A lower bound worked in full for triplet dicyanocarbene (C₃N₂) with C1–C2 at 2.6 Å, (4e, 4o)

The model geometry, chosen for the triplet, is linear, with these bond lengths in Å: C1–N1, C3–N2 1.17; C1–C2, C2–C3 1.31. From there C1–C2 is set to 2.6 Å, the pieces moving rigidly. H is the Coulomb Hamiltonian of 4 electrons in the 4 natural orbitals of a ³A₂ CASSCF/cc-pVDZ solution, with 14 inner orbitals (10 a₁, 2 b₁, 2 b₂) kept full.

Orbitals (C2v labels; main atomic weights):
1 (a₁): σ(C1–C2); C1 2p 28%, C2 2p 27%, C2 2s 23%
2 (b₁), 3 (b₂): π on C2; C2 2p 85%, N2 2p 13%
4 (a₁): σ*(C1–C2); C2 2s 25%, C1 2p 25%, C2 2p 23%

With E_pq = Σ_σ a†_pσ a_qσ, and leaving out the constant energy of the nuclei and inner orbitals, H = Σ h_pq E_pq + ½ Σ (pq|rs)(E_pq E_rs − δ_qr E_ps). The integrals below, rounded to whole millihartrees (mEh), define this finite model, whose lower bounds say nothing about the continuum. Those not related to them by permutation symmetry are zero.
h₁₁ = −1712, h₂₂ = −1589, h₃₃ = −1589, h₄₄ = −1595, h₁₄ = −271
(11|11) = 464, (22|22) = 511, (33|33) = 511, (44|44) = 482, (11|22) = 354, (11|33) = 354, (11|44) = 468, (22|33) = 464, (22|44) = 368, (33|44) = 368
(12|12) = 31, (13|13) = 31, (14|14) = 194, (23|23) = 24, (24|24) = 33, (34|34) = 33
(11|14) = 6, (12|24) = 32, (13|34) = 32, (14|22) = 148, (14|33) = 148, (14|44) = 4

Enclose its lowest triplet energy E by a trial state and a certificate short enough to check.

Energy bounds are rounded outwards (lower ones down, upper ones up), and floors on eigenvalues and the certificate's constant are rounded down. Gaps come from the printed energies.

The determinant Φ with occupations |2110⟩ and parallel open spins has E₀ = 2h₁₁ + h₂₂ + h₃₃ + (11|11) + 2(11|22) + 2(11|33) + (22|33) − (12|12) − (13|13) − (23|23) = −4344. These orthogonal functions have its spin:
E₄₁²Φ/2, with coupling to Φ (14|14) = 194, lies −2h₁₁ + 2h₄₄ − (11|11) + (44|44) − 2(11|22) − 2(11|33) + 2(22|44) + 2(33|44) + (12|12) + (13|13) − (24|24) − (34|34) = 304 above it
E₄₂E₂₁Φ, with squared norm 2 and coupling to Φ h₁₄ + (11|14) + (12|24) + (14|22) + (14|33) = 63
E₃₁E₄₃Φ, with squared norm 2 and coupling to Φ −h₁₄ − (11|14) + (12|24) + 2(13|34) − (14|22) − (14|33) = 65
On Φ and these, H − E₀ has the lower triangle [0; 194, 304; 63, −67, 192; 65, −61, −154, 184]. The coefficients 1, −0.52, −0.31, −0.31 give E ≤ −4344 − 233.6508/1.6548 ≤ −4485.19. Full CI, which is numerically exact, gives E ≤ −4485.204, so the correlation energy E₀ − E is 141.204 mEh.

On 4 electrons, H is a sum over pairs of K = (h + h′)/3 + v, where h and h′ act on the pair's two electrons and v is their repulsion. A triplet has on average 2 singlet and 4 triplet pairs. Each costs at least K's lowest eigenvalue for its spin (the D condition). The normalized pair 11 has 2×(−1712)/3 + 464 = −677.3, and 12 has (−1712 − 1589)/3 + 354 ± 31. Here are K's blocks, as rounded lower triangles, each with a floor on its eigenvalues that was proved by exact elimination.
Singlet 11, 14, 22, 33, 44: [−677.3; −119.3, −440.3; 31.0, 45.3, −548.3; 31.0, 45.3, 24.0, −548.3; 194.0, −122.1, 33.0, 33.0, −581.3] ≥ −830.8
Singlet 12, 24: [−715.3; 89.7, −660.3] ≥ −781.7
Singlet 13, 34: [−715.3; 89.7, −660.3] ≥ −781.7
Singlet 23: at least −571.4
Triplet 12, 24: [−777.3; −25.7, −726.3] ≥ −788.1
Triplet 13, 34: [−777.3; −25.7, −726.3] ≥ −788.1
Triplet 14: at least −828.4
Triplet 23: at least −619.4
So E ≥ −2×830.8 − 4×828.4 = −4975.2, a gap of 347% of the correlation energy.

Holes give the Q condition. The full shell has the Fock elements F₁₁ = −1712 + 464 + 2×354 − 31 + 2×354 − 31 + 2×468 − 194 = 848, F₂₂ = −1589 + 511 + 2×354 − 31 + 2×464 − 24 + 2×368 − 33 = 1206, F₃₃ = −1589 + 511 + 2×354 − 31 + 2×464 − 24 + 2×368 − 33 = 1206, F₄₄ = −1595 + 482 + 2×468 − 194 + 2×368 − 33 + 2×368 − 33 = 1035 and F₁₄ = 267, and the energy tr(h + F) = −2190. Its 4 holes have −F for h and the same repulsion, and form 2 singlet and 4 triplet pairs.
Singlet 11, 14, 22, 33, 44: [−101.3; −117.4, 34.3; 31.0, 45.3, −293.0; 31.0, 45.3, 24.0, −293.0; 194.0, −120.2, 33.0, 33.0, −208.0] ≥ −362.7
Singlet 12, 24: [−299.7; 91.0, −346.0] ≥ −416.8
Singlet 13, 34: [−299.7; 91.0, −346.0] ≥ −416.8
Singlet 23: −316.0
Triplet 12, 24: [−361.7; −27.0, −412.0] ≥ −423.8
Triplet 13, 34: [−361.7; −27.0, −412.0] ≥ −423.8
Triplet 14: at least −353.7
Triplet 23: −364.0
So E ≥ −2190 − 2×416.8 − 4×423.8 = −4718.8, a gap of 165%.

Subtracting squares first does better. Let γ_pq = ⟨E_pq⟩ and Γ_pq,rs = Σ_στ ⟨a†_pσ a†_qτ a_sτ a_rσ⟩ = Γ_qp,sr = Γ_rs,pq in a real state, so that ⟨H⟩ = Σ h_pq γ_pq + ½ Σ (pr|qs) Γ_pq,rs. ‖B‖² is ⟨B†B⟩ summed over any spin components, P†_pq = a†_p↑a†_q↓ + a†_q↑a†_p↓ (one term if p = q), and σ_pq = a†_p σ a_q with Pauli's matrices.
s₁ = ‖P†₁₄ − 0.63P†₁₁ − 0.37P†₄₄‖² = 2.5338 − 1.3969γ₁₁ − 1.1369γ₄₄ + 2γ₁₄ + 0.19845Γ₁₁,₁₁ + Γ₁₄,₁₄ + Γ₁₄,₄₁ + 0.06845Γ₄₄,₄₄ − 1.26Γ₁₁,₁₄ + 0.2331Γ₁₁,₄₄ − 0.74Γ₁₄,₄₄
s₂ = ‖P†₁₁ + 0.59P†₄₄ + 0.14P†₂₂ + 0.14P†₃₃‖² = 1.3873 − γ₁₁ − 0.0196γ₂₂ − 0.0196γ₃₃ − 0.3481γ₄₄ + 0.5Γ₁₁,₁₁ + 0.0098Γ₂₂,₂₂ + 0.0098Γ₃₃,₃₃ + 0.17405Γ₄₄,₄₄ + 0.14Γ₁₁,₂₂ + 0.14Γ₁₁,₃₃ + 0.59Γ₁₁,₄₄ + 0.0196Γ₂₂,₃₃ + 0.0826Γ₂₂,₄₄ + 0.0826Γ₃₃,₄₄
s₃ = ‖σ₁₁‖² = 3γ₁₁ − 3Γ₁₁,₁₁
s₄ = ‖E₁₂ + 0.71E₄₂ + 0.44E₂₄ + 0.18E₂₁‖² = 0.0324γ₁₁ + 1.5041γ₂₂ + 0.1936γ₄₄ + 0.1584γ₁₄ + 1.0324Γ₁₂,₂₁ + 0.6977Γ₂₄,₄₂ + 0.36Γ₁₁,₂₂ + 1.5784Γ₁₂,₂₄ + 1.1356Γ₁₄,₂₂ + 0.6248Γ₂₂,₄₄
s₅ = ‖E₁₃ + 0.71E₄₃ + 0.44E₃₄ + 0.18E₃₁‖² = 0.0324γ₁₁ + 1.5041γ₃₃ + 0.1936γ₄₄ + 0.1584γ₁₄ + 1.0324Γ₁₃,₃₁ + 0.6977Γ₃₄,₄₃ + 0.36Γ₁₁,₃₃ + 1.5784Γ₁₃,₃₄ + 1.1356Γ₁₄,₃₃ + 0.6248Γ₃₃,₄₄

In ⟨H⟩ − 145.8s₁ − 145.8s₂ − 6.8s₃ − 31s₄ − 31s₅, these coefficients change:
constant: −2.5338×145.8 − 1.3873×145.8 ≥ −571.7
γ₁₁: −1712 + 1.3969×145.8 + 145.8 − 3×6.8 − 0.0324×31 − 0.0324×31 ≈ −1384.94
γ₂₂: −1589 + 0.0196×145.8 − 1.5041×31 ≈ −1632.77
γ₃₃: −1589 + 0.0196×145.8 − 1.5041×31 ≈ −1632.77
γ₄₄: −1595 + 1.1369×145.8 + 0.3481×145.8 − 0.1936×31 − 0.1936×31 ≈ −1390.49
γ₁₄: −542 − 2×145.8 − 0.1584×31 − 0.1584×31 ≈ −843.42
Γ₁₁,₁₁: 232 − 0.19845×145.8 − 0.5×145.8 + 3×6.8 ≈ 150.57
Γ₁₂,₂₁: 31 − 1.0324×31 ≈ −1
Γ₁₃,₃₁: 31 − 1.0324×31 ≈ −1
Γ₁₄,₁₄: 468 − 145.8 = 322.2
Γ₁₄,₄₁: 194 − 145.8 = 48.2
Γ₂₂,₂₂: 255.5 − 0.0098×145.8 ≈ 254.07
Γ₂₄,₄₂: 33 − 0.6977×31 ≈ 11.37
Γ₃₃,₃₃: 255.5 − 0.0098×145.8 ≈ 254.07
Γ₃₄,₄₃: 33 − 0.6977×31 ≈ 11.37
Γ₄₄,₄₄: 241 − 0.06845×145.8 − 0.17405×145.8 ≈ 205.64
Γ₁₁,₁₄: 12 + 1.26×145.8 ≈ 195.71
Γ₁₁,₂₂: 31 − 0.14×145.8 − 0.36×31 ≈ −0.57
Γ₁₁,₃₃: 31 − 0.14×145.8 − 0.36×31 ≈ −0.57
Γ₁₁,₄₄: 194 − 0.2331×145.8 − 0.59×145.8 ≈ 73.99
Γ₁₂,₂₄: 64 − 1.5784×31 ≈ 15.07
Γ₁₃,₃₄: 64 − 1.5784×31 ≈ 15.07
Γ₁₄,₂₂: 64 − 1.1356×31 ≈ 28.8
Γ₁₄,₃₃: 64 − 1.1356×31 ≈ 28.8
Γ₁₄,₄₄: 8 + 0.74×145.8 ≈ 115.89
Γ₂₂,₃₃: 24 − 0.0196×145.8 ≈ 21.14
Γ₂₂,₄₄: 33 − 0.0826×145.8 − 0.6248×31 ≈ 1.59
Γ₃₃,₄₄: 33 − 0.0826×145.8 − 0.6248×31 ≈ 1.59
Sharing each, unrounded, among its equal moments gives new integrals, and a new K.
Singlet 11, 14, 22, 33, 44: [−622.16; −60.41, −554.74; −0.57, 20.36, −580.37; −0.57, 20.36, 21.14, −580.37; 73.99, −116.85, 1.59, 1.59, −515.71] ≥ −660.12
Singlet 12, 24: [−652.91; 14.96, −628.38] ≥ −660.00
Singlet 13, 34: [−652.91; 14.96, −628.38] ≥ −660.00
Singlet 23: at least −600.52
Triplet 12, 24: [−650.90; 0.10, −651.12] ≥ −651.17
Triplet 13, 34: [−650.90; 0.10, −651.12] ≥ −651.17
Triplet 14: at least −651.15
Triplet 23: at least −648.52
So E ≥ −571.7 − 2×660.12 − 4×651.17 = −4496.62, a gap of 8.1%, and with the short trial state −4496.62 ≤ E ≤ −4485.19.

What each square buys, with the weights optimized afresh each time:
square | E ≥ with those up to it | E ≥ with all but it
s₁ | −4680.2 | −4732
s₂ | −4628.1 | −4628.6
s₃ | −4586.8 | −4520.4
s₄ | −4586.8 | −4586.8
s₅ | −4496.2 | −4586.8

A semidefinite program over all squares of aa, a†a† and a†a (DQG) certifies −4492.53 (a gap of 5.2%, in 0.01 s). Adding T1 and T2′, the sums of two squares of cubic operators whose three-electron terms cancel, gives −4485.205 (exact but for rounding).